An electron in a layer with image forces and an electric field: hypervirial bounds

In effective atomic units, H = −½ d²/dz² + 0.25/z + 0.005z acts in the 1D continuum region 0 < z < 10, with ψ = 0 on both walls. The 1/z term is the repulsion from an image charge. The electric force is 0.005, towards the left wall. Use moments of the density to locate E, the second level, and its force on the wall at z = R = 10, meaning −∂E/∂R at fixed potential.

Bounds, including intermediate ones, are rounded outwards (lower ones down, upper ones up). Gaps come from the printed numbers.

With z = 10x and e = 200E, u = ψ obeys −u″ + Qu = eu, where Q = 5/x + 10x. Let ∫u² dx = 1 and w = u′(1)². For g(0) = 0, the commutator with g∂ + ∂g gives ⟨Dg⟩ = g(1)w, where Dg = ½g‴ + 2(e − Q)g′ − Q′g. So
  g = x: w = 2e − 5⟨1/x⟩ − 30⟨x⟩
  g = x²: w = 4e⟨x⟩ − 15 − 50⟨x²⟩
  g = x³: w = 6e⟨x²⟩ + 3 − 25⟨x⟩ − 70⟨x³⟩
  g = x⁴: w = 8e⟨x³⟩ + 12⟨x⟩ − 35⟨x²⟩ − 90⟨x⁴⟩
  g = x⁵: w = 10e⟨x⁴⟩ + 30⟨x²⟩ − 45⟨x³⟩ − 110⟨x⁵⟩
  g = x⁶: w = 12e⟨x⁵⟩ + 60⟨x³⟩ − 55⟨x⁴⟩ − 130⟨x⁶⟩
  g = x⁷: w = 14e⟨x⁶⟩ + 105⟨x⁴⟩ − 65⟨x⁵⟩ − 150⟨x⁷⟩
  g = x⁸: w = 16e⟨x⁷⟩ + 168⟨x⁵⟩ − 75⟨x⁶⟩ − 170⟨x⁸⟩
If Dg > 0 inside and g(1) ≤ 0, the two sides have opposite signs, so no level has that e. Dg is linear in e, so checking two energies excludes all between. The windows below are placed knowing the levels, from local-energy bounds.

g = −x − 6x² − 105x³ + 656x⁴ − 1247x⁵ + 979x⁶ − 276x⁷ has g(1) = 0 and
  x·Dg = e(−2x − 24x² − 630x³ + 5248x⁴ − 12470x⁵ + 11748x⁶ − 3864x⁷) + 5 − 225x + 10527x² − 60070x³ + 122205x⁴ − 141865x⁵ + 155110x⁶ − 127270x⁷ + 41400x⁸.
At e = 35 that is 5 − 295x + 9687x² − 82120x³ + 305885x⁴ − 578315x⁵ + 566290x⁶ − 262510x⁷ + 41400x⁸, which stays above 0.96 on 0 < x < 1, coming closest near x = 0.32.
At e = 41 that is 5 − 307x + 9543x² − 85900x³ + 337373x⁴ − 653135x⁵ + 636778x⁶ − 285694x⁷ + 41400x⁸, which stays above 0.43 on 0 < x < 1, coming closest near x = 0.75.
This excludes 35 ≤ e ≤ 41.

g = −x − 9x² − 17x³ − 22x⁴ + 1300x⁵ − 4296x⁶ + 5764x⁷ − 3561x⁸ + 842x⁹ has g(1) = 0 and
  x·Dg = e(−2x − 36x² − 102x³ − 176x⁴ + 13000x⁵ − 51552x⁶ + 80696x⁷ − 56976x⁸ + 15156x⁹) + 5 + 84x + 191x² + 40220x³ − 315070x⁴ + 843480x⁵ − 1115908x⁶ + 1037739x⁷ − 936170x⁸ + 605370x⁹ − 159980x¹⁰.
At e = 45 that is 5 − 6x − 1429x² + 35630x³ − 322990x⁴ + 1428480x⁵ − 3435748x⁶ + 4669059x⁷ − 3500090x⁸ + 1287390x⁹ − 159980x¹⁰, which stays above 1.6 on 0 < x < 1, coming closest near x = 0.26.
At e = 47 that is 5 − 10x − 1501x² + 35426x³ − 323342x⁴ + 1454480x⁵ − 3538852x⁶ + 4830451x⁷ − 3614042x⁸ + 1317702x⁹ − 159980x¹⁰, which stays above 0.098 on 0 < x < 1, coming closest near x = 0.24.
This excludes 45 ≤ e ≤ 47.

Local-energy bounds show that the second level is the only one between e = 47 and 85, with the next Δ ≈ 51.5 higher. For each degree of g, linear programs extend chains of excluded windows inwards from those two values until the steps become small, each aimed part of the way to the known level and checked exactly. On what is left, any g with g(1) = 1 puts w between the extremes of Dg.
degree | new windows | e ≥ | e ≤ | gap/Δ | w ≥ | w ≤ | seconds
4 | 0 | 47 | 85 | 0.74 | – | – | 0.04
6 | 0 | 47 | 85 | 0.74 | – | – | 0.06
8 | 0 | 47 | 85 | 0.74 | – | – | 0.08
10 | 3 | 52 | 85 | 0.64 | – | – | 0.2
12 | 16 | 55.9 | 60.2 | 0.083 | 75 | 91 | 0.6
14 | 19 | 58.2 | 59.6 | 0.027 | 84.7 | 89.7 | 0.7
16 | 15 | 58.60 | 59.43 | 0.016 | 86.3 | 89.5 | 0.8
The best of these give 0.2930 ≤ E ≤ 0.2972, and the force w/(2R³) = w/2000 lies between 0.0431 and 0.0448.

The eigenfunction has e ≈ 59.38, ⟨1/x⟩ ≈ 2.844, ⟨x⟩ ≈ 0.5073 and ⟨x²⟩ ≈ 0.3236 (uncertified), so the first relation reads w ≈ 118.76 − 14.22 − 15.22 ≈ 89.3.